Weighted clusters for the mixed-spin (1, 1/2) Heisenberg model on the bond-decorated hyperoctagon lattice

Spins 1 (A sites) and 1/2 (B sites) sit on the infinite hyperoctagon lattice with an extra site on every bond. Its 3D cell has ten sites (A1 to A4, B1 to B6), and B5(0,1,0) is B5 shifted by (0,1,0) cells. Each cell's twelve bonds are equivalent, with J = 1: A1–B1, A1–B5(0,1,0), A1–B6, A2–B1, A2–B2, A2–B3, A3–B2, A3–B4, A3–B5, A4–B3, A4–B4(−1,0,0), A4–B6(0,0,1).
H = Σ J Sᵢ·Sⱼ counts each bond once, with ħ = 1. Bound the ground-state energy per site, e.

Bounds are rounded outwards (lower ones down, upper ones up), and a tiny safety margin can shift even round values. Unless stated otherwise, gaps and percentages come from the printed numbers.

Let c be the mean of ⟨S·S⟩ over the bonds. Then e = 1.2 c. Adding angular momenta shows 2c ≥ −3/2 on a two-arm star (B1, A1, A2). Multiplying by 0.6 gives e ≥ −0.9000.

Any state bounds e from above. These repeat a unit along the given cell vectors, perhaps with commuting or disjoint gates on top, so that interval arithmetic can evaluate them on the infinite lattice.
optimized unit | repeated by | e ≤
ten unentangled spins | (1,0,0) (0,1,0) (0,0,1) | −0.6 + 10⁻⁶
ten spins with 12 commuting gates exp(−iθSᶻSᶻ), one a bond, in local axes | (1,0,0) (0,1,0) (0,0,1) | −0.7940
one 13-site and one 7-site cluster | (1,1,2) (1,0,0) (0,1,0) | −0.7764
one 10-site cluster joined by two 3-site gates | (1,0,0) (0,1,0) (0,0,1) | −0.8320

For Anderson's cluster bound, spread one cell's total coupling, 12 for c, over the matching terms in a cluster, to make an operator W. Averaged over its symmetry copies, ⟨W⟩ = 10e in the ground state, so e ≥ λ/10 for its lowest eigenvalue λ. The weights can be tuned, and other terms added with weights that cancel over equivalent places, since neither changes that average. These are six of 23 clusters tried with tuned weights, each the best trade-off of bound and simplicity in its size range, except II, picked as a weaker contrast:
I, B1 with its two neighbours: B1, A1, A2
II, A1 with its three neighbours: A1, B1, B6, B5(0,1,0)
III, A1 with its three neighbours and two further sites: A1, B1, B6, B5(0,1,0), A3(0,1,0), A4(0,0,−1)
IV, A1 with its three neighbours and three further sites: A1, B1, B6, B5(0,1,0), A2, A3(0,1,0), A4(0,0,−1)
V, A1 with its three neighbours and five further sites: A1, B1, A2, B6, B5(0,1,0), A3(0,1,0), A4(0,0,−1), B2, B3
VI, B1 with its two neighbours and eight further sites: B1, A1, A2, B2, B3, B6, B5(0,1,0), A3, A4, A3(0,1,0), A4(0,0,−1)

The table has certified lower bounds on e, with the number of free weights in brackets. The gap is from a row's best bound to the best trial state's energy, relative to that energy's magnitude, 0.8320.
cluster | sites | bonds | equal weights | tuned weights | added pair terms | added four-site terms | gap | seconds
I | 3 | 2 | −0.9001 | none free | none free | not run | 8.2% | <0.1
II | 4 | 3 | −1.0001 | none free | none free | none free | 20% | <0.1
III | 6 | 5 | −0.9115 | −0.8813 (2) | −0.8670 (4) | −0.8660 (10) | 4.1% | 0.1
IV | 7 | 6 | −0.8742 | −0.8659 (1) | none free | none free | 4.1% | <0.1
V | 9 | 8 | −0.9106 | −0.8650 (4) | −0.8557 (14) | −0.8546 (73) | 2.7% | 12
VI | 11 | 10 | −0.8675 | −0.8576 (2) | −0.8487 (9) | not run | 2.0% | 3
On VI, tuned weights close 28% of the gap from −0.8675 and added pair terms 25%. The 3 sites of I beat the 4 of II by 0.1.

Number the sites of VI from 1 to 11. Each row's terms share its weight evenly.
for | terms | equal weight | mean in a ground state of that W | tuned weight
c | 1–2, 1–3 | 2.4 | −0.706 | 4.3
c | 2–6, 2–7, 3–4, 3–5 | 4.8 | −0.643 | 4.7
c | 4–8, 5–9, 6–11, 7–10 | 4.8 | −0.811 | 3
Equal weights let c be −0.811 on 4–8 but −0.643 on the equivalent 2–6. Tuning gives these two terms the weights 0.75 and 1.2, and both means become −0.715 in a mixture of the tuned W's lowest states. For total Sᶻ = 3/2, 5/2, 7/2, 9/2, 11/2, W's lowest levels are −8.5755, −8.5755, −8.5755, −7.0624, −5.1950, and no other sector goes below the least of them. With these rounded weights, interval Cholesky factorization proves W ≥ −8.5756, so e ≥ −0.8576.

That optimum still tells apart operators that the lattice makes equivalent. Added terms equalize the sets (a), (b) and (c) in turn, each the best of up to four tried, using four of the seven further free weights.
set | added terms | mean just before its turn | weight
(a) | S·S on 2–8, 2–9, 3–10, 3–11 | 0.707 | −0.1
(a) | S·S on 8–9, 10–11 | 0.902 | 0.1
(b) | S·S on 1–8, 1–9, 1–10, 1–11 | −0.329 | 2.1
(b) | S·S on 2–4, 2–5, 3–6, 3–7 | −0.348 | −2.3
(b) | S·S on 4–9, 5–8, 6–10, 7–11 | −0.332 | 0.2
(c) | S·S on 2–3 | 0.775 | −1.1
(c) | S·S on 2–10, 2–11, 3–8, 3–9 | 0.810 | 1.1
The three earlier weights are now 7, 3.5, 1.5. With this rounding, W ≥ −8.4906, so e ≥ −0.8491, a gain of 0.0085. With unrounded weights, the three steps bring 59.2%, 15.5% and 25.3% of the gain. The table's −0.8487 comes from a separate certificate, with all nine free weights tuned to seven decimals.

The best lower bound is the table's entry for VI with added pair terms, whose certificate isn't printed. So −0.8487 ≤ e ≤ −0.8320, which is 0.2320 to 0.2487 below the unentangled state's −0.6. Quantum Monte Carlo on 640 sites at temperature 1/20 gives an uncertified −0.8383 ± 0.0001, 62% of the way from the lower bound to the upper.